Bounds on the charge gap of pentadienal in the Hubbard model

The molecule is C₅H₆O, with the SMILES C=CC=CC=O. Its six heavy atoms, numbered in that order, have one π orbital each, and the five bonds are 1–2–3–4–5–6. The Hamiltonian is H = −t Σ hᵢⱼ + Σ εᵢnᵢ + U Σ nᵢ↑nᵢ↓, where hᵢⱼ = Σσ (c†ᵢσ cⱼσ + h.c.) hops along a bond. Here t = 1 and U = 3, so energies are in units of t. The site energy εᵢ is −1 on oxygen 6, and 0 elsewhere.

E(N) is the lowest energy of this finite lattice model with N π electrons and any spin. We bound Δ = E(7) + E(5) − 2E(6), the model's ionization energy less its electron affinity.

Bounds are rounded outwards (lower ones down, upper ones up). Differences and percentages come from the printed numbers.

The Hückel levels are −1.942, −1.497, −0.709, 0.241, 1.136 and 1.771, so six free electrons close a shell below a gap of 0.950. Atom by atom, the frontier orbitals are (0.52, 0.37, −0.26, −0.55, −0.13, 0.46) at −0.709 and (0.55, −0.13, −0.52, 0.26, 0.46, −0.37) at 0.241.

energy | N = 5 | N = 6 | N = 7 | second difference
free electrons | −7.587 | −8.296 | −8.055 | 0.950
least interaction energy | 0 | 0 | 3 | 3
best determinant found (upper bounds) | −4.760 | −4.085 | −2.152 | 1.258
Lanczos vector (upper bounds) | −5.339 | −4.778 | −2.713 | 1.504

The Lanczos vectors have spins 1/2, 0 and 1/2. To prove Δ > 0, lower bounds on E(5) and E(7) must add up to more than 2×(−4.778) = −9.556. For each N we minimize ⟨H⟩ over moments for which ⟨A†B⟩ is a positive semidefinite matrix and ⟨A†(Σnᵢ − N)⟩ = 0, and verify the dual solution in interval arithmetic. For N = 5 and 7 every multiplet has a member with total Sᶻ = ½, so that is fixed too. Rung 0 draws A and B from 1, cᵢσ, nᵢ, nᵢ↑nᵢ↓, cᵢ↑cᵢ↓ and the spins Sᵢ, and each later rung adds a family, all together with adjoints, spin-rotated images and i ↔ j.

rung | added | most moments | seconds | E(5) ≥ | E(6) ≥ | E(7) ≥ | Δ ≥ | Δ ≤
0 | – | 213 | 0.2 | −7.484 | −7.988 | −5.048 | −2.976 | 7.924
1 | nᵢ↓cᵢ↑ on the 6 atoms | 303 | 0.2 | −5.760 | −5.102 | −3.093 | 0.703 | 2.152
2 | Sᶻᵢcⱼ↑ + S⁻ᵢcⱼ↓ on the 5 bonds | 547 | 0.8 | −5.482 | −4.912 | −2.849 | 1.225 | 1.772
3 | Sᶻᵢcₖ↑ + S⁻ᵢcₖ↓ on the 4 pairs i, k two bonds apart | 851 | 2.2 | −5.437 | −4.835 | −2.805 | 1.314 | 1.618
4 | c†ᵢσ cⱼσ′ and cᵢσ cⱼσ′ on the 5 bonds | 1121 | 4.0 | −5.428 | −4.831 | −2.797 | 1.331 | 1.610
5 | c†ⱼ↓cᵢ↑cᵢ↓ on the 5 bonds | 1497 | 7.0 | −5.394 | −4.820 | −2.767 | 1.395 | 1.588
6 | nᵢcⱼ↑ on the 5 bonds | 1977 | 17 | −5.367 | −4.800 | −2.740 | 1.449 | 1.548

Rung 1 is the first to prove Δ > 0. By the last, six electrons are favoured over both 5 and 7 for every chemical potential between −4.778 + 5.367 = 0.589 and −2.740 + 4.778 = 2.038. From rung 2 on, the interaction provably widens the free gap of 0.950. Rung 3 shows that the determinants' 1.258 is too low. The last brackets on the three energies are 0.028, 0.022 and 0.027 wide, which makes that on Δ 0.099 wide, or 6.6% of the trial states' |Δ|.

Rung 6 gives these bounds when it is told less about the sector.

rung 6 with | E(5) ≥ | E(6) ≥ | E(7) ≥ | Δ ≥ | Δ ≤
no condition on Sᶻ | −5.398 | −4.800 | −2.771 | 1.387 | 1.548
only ⟨Σnᵢ⟩ = N | −5.399 | −4.800 | −2.771 | 1.386 | 1.548

These are some of the last rung's uncertified moments, with the trial states' in brackets.

moment | N = 5 | N = 6 | N = 7
⟨n₁⟩ | 0.786 (0.787) | 0.993 (0.993) | 1.071 (1.070)
⟨n₂⟩ | 0.819 (0.822) | 0.995 (0.995) | 1.068 (1.066)
⟨n₃⟩ | 0.758 (0.753) | 0.980 (0.980) | 1.115 (1.113)
⟨n₄⟩ | 0.780 (0.778) | 0.988 (0.987) | 1.151 (1.154)
⟨n₅⟩ | 0.829 (0.831) | 0.917 (0.914) | 1.097 (1.094)
⟨n₆⟩ | 1.027 (1.030) | 1.129 (1.130) | 1.498 (1.503)
Σ⟨nᵢ↑nᵢ↓⟩ | 0.460 (0.476) | 0.744 (0.755) | 1.499 (1.516)

For other values of U rung 6 gives:

U | E(5) | E(6) | E(7) | Δ ≥ | trial Δ | Δ ≤
1 | [−6.631, −6.628] | [−6.829, −6.827] | [−6.084, −6.080] | 0.939 | 0.946 | 0.950
2 | [−5.904, −5.892] | [−5.670, −5.659] | [−4.319, −4.307] | 1.095 | 1.119 | 1.141
4 | [−4.968, −4.926] | [−4.158, −4.127] | [−1.307, −1.263] | 1.979 | 2.065 | 2.127
8 | [−4.099, −4.029] | [−2.804, −2.774] | [3.637, 3.714] | 5.086 | 5.233 | 5.293
16 | [−3.485, −3.435] | [−1.938, −1.922] | [12.296, 12.353] | 12.655 | 12.762 | 12.794